Quantum free energy of a triple well at T = 1/2

With ħ and Boltzmann's constant 1, H = p²/2 + V on the whole line, and V = (1/4)x⁶ − x⁴ + (3/4)x². Bound F = −T ln Z, where Z = tr e^(−H/T).

Bounds are rounded outwards (lower ones down, upper ones up), and the gaps between them come from the printed numbers, unless stated otherwise.

Take a Gaussian state centred at 0 with variances 8/15 in x and 2/3 in p. By Wick, ⟨x⁶⟩ = 512/225, ⟨x⁴⟩ = 64/75 and ⟨x²⟩ = 8/15, so ⟨H⟩ = 1/3 + 128/225 − 64/75 + 2/5 = 101/225. The variances' product is (n + ½)² = 16/45, and that Bose occupation n gives the entropy S = (n + 1)ln(n + 1) − n ln n ≈ 0.3261. Any state has ⟨H⟩ − TS ≥ F (Gibbs–Bogoliubov), so F ≤ 0.2859.

Oscillator states |n⟩ of frequency 6/5 have ⟨H⟩ ≈ 0.36169n³ − 0.49913n² + 0.90671n + 0.36293, whose lowest values are 0.363, 1.132, 3.073, 8.357, 19.152. By Peierls's inequality their Boltzmann factors sum to at most Z, so all those with n ≤ 39 together give F ≤ 0.2639.

From below, V = (19/196)x² − 256/343 + P with P = ((1/4)x² + 1/7)(x² − 16/7)² ≥ 0. Dropping P lowers every level, and leaves a harmonic well with floor −256/343 and ω² = 19/98. The floor plus T ln(2 sinh(ω/2T)), about −0.7464 − 0.0475, gives F ≥ −0.7939.

Golden–Thompson, tr e^(A+B) ≤ tr e^A e^B, puts F above its classical value: Z ≤ √(T/2π) ∫e^(−V/T). The first factor is 0.28209, and interval arithmetic puts the integral at most 4.760, so F ≥ −0.1474. Keeping ω²x²/2 with the kinetic energy, for ω = 1/2, Mehler's kernel gives Z ≤ √(ω/(2π sinh(ω/T))) ∫exp((κx² − V)/T) with κ = ω²/2 − Tω tanh(ω/2T) ≈ 0.009471. The first factor is 0.2602, and with κ unrounded the integral is at most 4.892, so F ≥ −0.1207.

Jensen's inequality for paths about their centroid (Feynman–Hibbs) smears V with variance 1/(12T) = 1/6 into (1/4)x⁶ − (3/8)x⁴ + (1/16)x² + 17/288. The same formula then bounds Z from below, with an integral of at least 2.4852, so F ≤ 0.1776. Binding paths to their centroid with frequency ω = 5/3 (Feynman–Kleinert) cuts the variance to v = (T/ω²)(u coth u − 1) ≈ 0.142196, where u = ω/2T, and adds T ln(sinh u/u) − ω²v/2 ≈ 0.01569. The potential is then about 0.25x⁶ − 0.4668x⁴ + 0.1243x² + 0.07246. Unrounded, it gives an integral of at least 2.57419, so F ≤ 0.1600.

Another split, picked for its gap in a larger basis, is V = (139/64)x² − 845/128 + P with P = ((1/4)x² + 5/8)(x² − 13/4)². Now keep P, and let Π project on the harmonic well's lowest states. The levels of ΠHΠ bound F from above. Replacing P by the smaller PΠ(ΠPΠ)⁻¹ΠP (Bazley–Fox) bounds it from below, and changes only finitely many harmonic levels, so the rest sum exactly. Gaps are relative to the estimated mean energy above V's minimum, Δ ≈ 0.947.
states | F ≥ | F ≤ | gap/Δ | time
2 | −1.591 | 0.520 | 223% | <0.01 s
4 | 0.038 | 0.201 | 17% | <0.01 s
6 | 0.078 | 0.140 | 6.5% | <0.01 s
8 | 0.104 | 0.120 | 1.7% | <0.01 s
12 | 0.1077 | 0.1096 | 0.20% | <0.01 s
16 | 0.10831 | 0.10866 | 0.037% | <0.01 s
24 | 0.1084374 | 0.1084461 | 0.00092% | <0.01 s
32 | 0.1084409 | 0.1084414 | 5.3×10⁻⁵% | <0.01 s
With 12 states the first levels lie in [0.243, 0.245], [0.869, 0.873], [2.07, 2.09], [3.87, 3.89], [5.99, 6.11]. With the first split, 12 states would leave an unrounded gap of 32% of Δ. That split's harmonic bound beats the first row's lower bound.

These are the bounds on F over a range of temperatures, with each simple method's parameters chosen anew.
T | harmonic: F ≥ | classical: F ≥ | Mehler: F ≥ | 32 states | Gaussian: F ≤ | Peierls: F ≤ | Hibbs: F ≤ | Kleinert: F ≤
2 | −3.065 | −1.628 | −1.596 | [−1.483, −1.482] | −0.943 | −1.167 | −1.471 | −1.473
1 | −1.426 | −0.495 | −0.464 | [−0.301, −0.300] | 0.008 | −0.081 | −0.269 | −0.276
1/2 | −0.794 | −0.148 | −0.121 | [0.108, 0.109] | 0.286 | 0.264 | 0.178 | 0.160
1/4 | −0.562 | −0.116 | −0.093 | [0.224, 0.225] | 0.341 | 0.340 | 0.344 | 0.303
1/8 | −0.491 | −0.212 | −0.190 | [0.243, 0.244] | 0.344 | 0.344 | 0.621 | 0.337